Casimir inequalities for a spin-½ Heisenberg strip with three sites and one pentagon per cell

Each cell n ∈ ℤ has spins aₙ, bₙ and cₙ of length ½ (ħ = 1), and

H = Σₙ [−3 (aₙ·cₙ + bₙ·aₙ₊₁) + 4 (aₙ·aₙ₊₁ + cₙ·bₙ₊₁)].

Bound the ground-state energy per cell, e, in exact rationals by adding angular momenta.

Bounds and percentage ranges are rounded outwards (lower ends down, upper ends up), but a fraction's decimal after ≈ is rounded to the nearest. The gap and percentages come from the printed bounds.

Averaged over n, let x = ⟨aₙ·cₙ + bₙ·aₙ₊₁⟩/2, y = ⟨aₙ·aₙ₊₁⟩ and z = ⟨cₙ·bₙ₊₁⟩, so that e = −6x + 4y + 4z. A block here is two groups of spins, with one coupling inside each and one between them. The pairs in a group of total length A add up to [A(A + 1) − Σs(s + 1)]/2, and groups of lengths A ≥ B have a scalar product in [−B(A + 1), AB]. A block's lowest level, averaged over its images under the lattice's symmetries, is a linear inequality on the means, and a linear program combines these.

Single bonds give x ≤ 1/4, y ≥ −3/4 and z ≥ −3/4, so e ≥ −3/2 − 3 − 3 = −15/2 = −7.5.

Blocks of three spins:
- a₂·(a₁ + a₃) ≥ −½×(1 + 1), so y ≥ −1/2 (the last optimum had −3/4).
Then e = −6x + 4y + 4z ≥ −3/2 − 2 − 3 = −13/2 = −6.5. An optimal point is x = 1/4, y = −1/2, z = −3/4. Such blocks of four, five or six gain nothing in x, y and z alone.

Bring in the uncoupled p = ⟨aₙ·bₙ + cₙ·aₙ₊₁⟩/2, which must cancel in the end:
- With a₁ + a₂ of length 0 or 1, −2 b₁·(a₁ + a₂) + a₁·a₂ is at least 0 − 3/4 = −3/4 or −1 + 1/4 = −3/4, so −2x + y − 2p ≥ −3/4.
- (c₁ + a₂ + b₂)² ≥ 3/4 (spin ½ or more) puts its three pairs' sum at or above (3/4 − 3×3/4)/2, so z + 2p ≥ −3/4.
Then e = 3(−2x + y − 2p) + y + z + 3(z + 2p) ≥ −9/4 − 1/2 − 3/4 − 9/4 = −23/4 = −5.75. An optimal point is x = 1/8, y = −1/2, z = −3/4, p = 0.

All two-group blocks of up to six among seven consecutive spins (ordered a₁, b₁, c₁, a₂, …), with 12 unknowns, give e ≥ −57/10 = −5.7 from 6 inequalities, a separate certificate that is not printed. The uncoupled p was picked with hindsight, by trying subsets of the means in this program's certificate.

From above, take products of blocks in which two groups at full length are coupled to their least total spin. The projection theorem gives the moments, and a bond between blocks has their product. Periods of 1, 2 and 3 cells were searched.
- Single spins, repeated every three cells: point a₁, c₁, b₃, c₃ up and b₁, a₂, b₂, c₂, a₃ down. Then x = (5×1/4 − 1/4)/6 = 1/6, y = (−2×1/4 + 1/4)/3 = −1/12 and z = −1/4, so e ≤ −7/3 ≈ −2.3333.
- Pairs, repeated every two cells: couple a₁ with a₂ to a singlet, so that ⟨a₁·a₂⟩ = −3/4; likewise c₁ with b₂; likewise c₂ with b₃. Then x = 0, y = (−3/4 + 0)/2 = −3/8 and z = −3/4, so e ≤ −9/2 = −4.5.
- Up to five spins: nothing lower was found.

Numerically, locally translation-invariant density matrices on 11 spins certify e ≥ −5.193 (1 s for the best cluster tried), and a matrix-product state of bond dimension 32 certifies e ≤ −5.016 (2 s). The gap between the rational bounds −57/10 (from all two-group blocks) and −9/2 is 1.20, about 24% of |e| ≈ 5.016. By the numerical bounds, the rational lower bound's own error is 42 to 57% of that gap.

The matrix-product state has x = 0.0797, y = −0.4095, z = −0.7252 and p = −0.0094 (uncertified). Its excess over −23/4 is the sum of each inequality's slack times its multiplier:

inequality | slack | multiplier | product
−2x + y − 2p ≥ −3/4 | 0.1999 | 3 | 0.5997
y ≥ −1/2 | 0.0905 | 1 | 0.0905
z ≥ −3/4 | 0.0248 | 1 | 0.0248
z + 2p ≥ −3/4 | 0.0060 | 3 | 0.0180

These products, from the rounded means, add up to 0.7330.